Excited levels of a Cornell potential with a softened coupling for charmonium, bounded by tangent power laws

In the continuum in three dimensions, H = −0.625∇² + V(r), in GeV and GeV⁻¹, for two quarks of mass 1.6, with V(r) = −0.6(1 − e^(−4r))/r + 0.16r. A level (n,ℓ) has n radial nodes and angular momentum ℓ. Bound (0,5), (1,4), (2,2), (3,1), (2,3), (0,8), (6,0), (2,8) and (0,20), with errors relative to each level's kinetic energy.

Bounds are rounded outwards (lower ones down, upper ones up). Errors and gaps come from the printed numbers.

Here V′ = 0.6/r² + 0.16 + (−0.6/r² − 2.4/r)e^(−4r) is positive, and V″ = 1.2(1 + 4r + 8r²)e^(−4r)/r³ − 1.2/r³. If V is a convex function of h(r), each tangent c + a h lies below V and bounds every level from below, by min–max. Concavity gives upper bounds. Any contact radius t is valid. The tables round the best t, and give the tangent's a and c, the level in the potential a h, and the bound that results. Errors are measured from the middle of the node count's intervals, in the last table.

For h = −1/r, rV″ + 2V′ = 0.32 + 9.6e^(−4r) is positive, so V is convex in h. Then a = 0.6 + 0.16t² + (−0.6 − 2.4t)e^(−4t) and c = 0.32t − 2.4e^(−4t). The Coulomb levels give E ≥ c − 0.4a²/N², with N = n + ℓ + 1. This is best where t³V′ = 0.04t(15 + 4t²) − 0.6t(1 + 4t)e^(−4t) equals 1.25N².
level | N | t | a | c | level of a h | lower | error
(0,5) | 6 | 6.4 | 7.1536 | 2.0480 | −0.5686 | 1.479 | 11%
(1,4) | 6 | 6.4 | 7.1536 | 2.0480 | −0.5686 | 1.479 | 30%
(2,2) | 5 | 5.6 | 5.6176 | 1.7920 | −0.5049 | 1.287 | 54%
(3,1) | 5 | 5.6 | 5.6176 | 1.7920 | −0.5049 | 1.287 | 69%
(2,3) | 6 | 6.4 | 7.1536 | 2.0480 | −0.5686 | 1.479 | 47%
(0,8) | 9 | 8.4 | 11.89 | 2.6880 | −0.6981 | 1.989 | 7.7%
(6,0) | 7 | 7.1 | 8.6656 | 2.272000 | −0.613001 | 1.658 | 87%
(2,8) | 11 | 9.7 | 15.654 | 3.1040 | −0.8101 | 2.293 | 29%
(0,20) | 21 | 15 | 36.600 | 4.80000 | −1.21502 | 3.584 | 3.5%

For h = r², rV″ − V′ = −1.8/r² − 0.16 + (1.8/r² + 7.2/r + 9.6)e^(−4r) is negative, so V is concave in h. Then a = 0.02(15 + 4t²)/t³ − 0.3(1 + 4t)e^(−4t)/t³ and c = −0.9/t + 0.08t + (0.9/t + 1.2)e^(−4t). The oscillator gives E ≤ c + M√(0.625a), with M = 4n + 2ℓ + 3. This is best where t³V′ = 0.04t(15 + 4t²) − 0.6t(1 + 4t)e^(−4t) equals 0.3125M².
level | M | t | a | c | level of a h | upper | error
(0,5) | 13 | 6.7 | 0.012938 | 0.4017 | 1.1690 | 1.571 | 4.9%
(1,4) | 15 | 7.4 | 0.011551 | 0.4704 | 1.2745 | 1.745 | 12%
(2,2) | 15 | 7.4 | 0.011551 | 0.4704 | 1.2745 | 1.745 | 21%
(3,1) | 17 | 8.1 | 0.010441 | 0.5369 | 1.3733 | 1.911 | 25%
(2,3) | 17 | 8.1 | 0.010441 | 0.5369 | 1.3733 | 1.911 | 18%
(0,8) | 19 | 8.8 | 0.0095311 | 0.6017 | 1.4664 | 2.069 | 3.2%
(6,0) | 27 | 11.1 | 0.0074266 | 0.8069 | 1.8395 | 2.647 | 26%
(2,8) | 27 | 11.1 | 0.0074266 | 0.8069 | 1.8395 | 2.647 | 11%
(0,20) | 43 | 15.3 | 0.0053125 | 1.1652 | 2.4778 | 3.643 | 1.3%

For h = −1/√r, rV″ + 3V′/2 = −0.3/r² + 0.24 + (0.3/r² + 1.2/r + 9.6)e^(−4r) is positive, so V is convex in h. Then a = 0.08(15 + 4t²)/√t − 1.2(1 + 4t)e^(−4t)/√t and c = 0.6/t + 0.48t + (−0.6/t − 4.8)e^(−4t). By scaling, E ≥ c + 0.625ε(1.6a)^(4/3), where ε is a node-count bound for −∇² − 1/√r.
level | ε | t | a | c | level of a h | lower | error
(0,5) | −0.14131 | 6.4 | 5.6554 | 3.1657 | −1.6653 | 1.500 | 7.3%
(1,4) | −0.13769 | 6.6 | 5.89293 | 3.2589 | −1.7142 | 1.544 | 20%
(2,2) | −0.1492 | 6.1 | 5.3070 | 3.0264 | −1.6154 | 1.411 | 33%
(3,1) | −0.14402 | 6.3 | 5.5382 | 3.1192 | −1.6505 | 1.468 | 42%
(2,3) | −0.13399 | 6.8 | 6.1345 | 3.3522 | −1.7599 | 1.592 | 30%
(0,8) | −0.1083 | 8.5 | 8.3417 | 4.1506 | −2.1429 | 2.007 | 5.3%
(6,0) | −0.11013 | 8.4 | 8.2046 | 4.1034 | −2.1315 | 1.971 | 51%
(2,8) | −0.09224 | 10 | 10.49876 | 4.8600 | −2.4801 | 2.379 | 19%
(0,20) | −0.061851 | 15.1 | 19.0853 | 7.2877 | −3.6897 | 3.598 | 2.3%

For h = r, V″ = 1.2(1 + 4r + 8r²)e^(−4r)/r³ − 1.2/r³ is negative, so V is concave in h. Then a = 0.6/t² + 0.16 + (−0.6/t² − 2.4/t)e^(−4t) and c = (1.2/t + 2.4)e^(−4t) − 1.2/t. By scaling, E ≤ c + 0.625ε(1.6a)^(2/3), where ε is a node-count bound for −∇² + r.
level | ε | t | a | c | level of a h | upper | error
(0,5) | 6.4931 | 6.6 | 0.173774 | −0.18182 | 1.72876 | 1.5470 | 0.78%
(1,4) | 6.9993 | 7.2 | 0.171574 | −0.1667 | 1.8478 | 1.682 | 2.2%
(2,2) | 6.8689 | 7 | 0.172245 | −0.1714 | 1.8181 | 1.647 | 4.9%
(3,1) | 7.4057 | 7.6 | 0.170388 | −0.1579 | 1.9460 | 1.789 | 6.7%
(2,3) | 7.5047 | 7.7 | 0.17012 | −0.1558 | 1.9700 | 1.815 | 3.4%
(0,8) | 8.3982 | 8.7 | 0.167927 | −0.13793 | 2.18555 | 2.0477 | 0.32%
(6,0) | 10.041 | 10.4 | 0.165547 | −0.1154 | 2.5883 | 2.473 | 6.0%
(2,8) | 10.383 | 10.8 | 0.165144 | −0.11111 | 2.67213 | 2.5611 | 0.91%
(0,20) | 14.553 | 15.2 | 0.16259695 | −0.078947 | 3.706700 | 3.62776 | 0.063%

A validated node count gives the true levels. They are shown with the gap between the best bounds above, the uncertified kinetic energy and mean radius, and the local power 1 + rV″/V′ there:
level | E between | envelope gap | ⟨T⟩ | ⟨r⟩ | power
(0,5) | 1.54246 and 1.54247 | 8.1% | 0.578 | 6.63 | 0.84
(1,4) | 1.6680 and 1.6681 | 22% | 0.621 | 7.15 | 0.86
(2,2) | 1.6168 and 1.6169 | 38% | 0.616 | 6.98 | 0.86
(3,1) | 1.7446 and 1.7447 | 48% | 0.663 | 7.53 | 0.88
(2,3) | 1.7924 and 1.7925 | 34% | 0.664 | 7.68 | 0.88
(0,8) | 2.04535 and 2.04536 | 5.6% | 0.729 | 8.67 | 0.90
(6,0) | 2.4206 and 2.4207 | 57% | 0.876 | 10.3 | 0.93
(2,8) | 2.55299 and 2.55300 | 20% | 0.893 | 10.8 | 0.94
(0,20) | 3.626980 and 3.626981 | 2.4% | 1.24 | 15.2 | 0.97

Of the eight steps between these levels in order of energy, the envelopes prove (2,3) < (0,8) and (2,8) < (0,20). Convexity in −1/r itself (Baumgartner–Grosse–Martin) puts (1,4) above (0,5), (2,3) above (1,4) and (3,1) above (2,2), in fact by 0.13, 0.12 and 0.13. Concavity in r² puts (2,2) below (1,4) and (3,1) below (2,3), in fact by 0.051 and 0.048.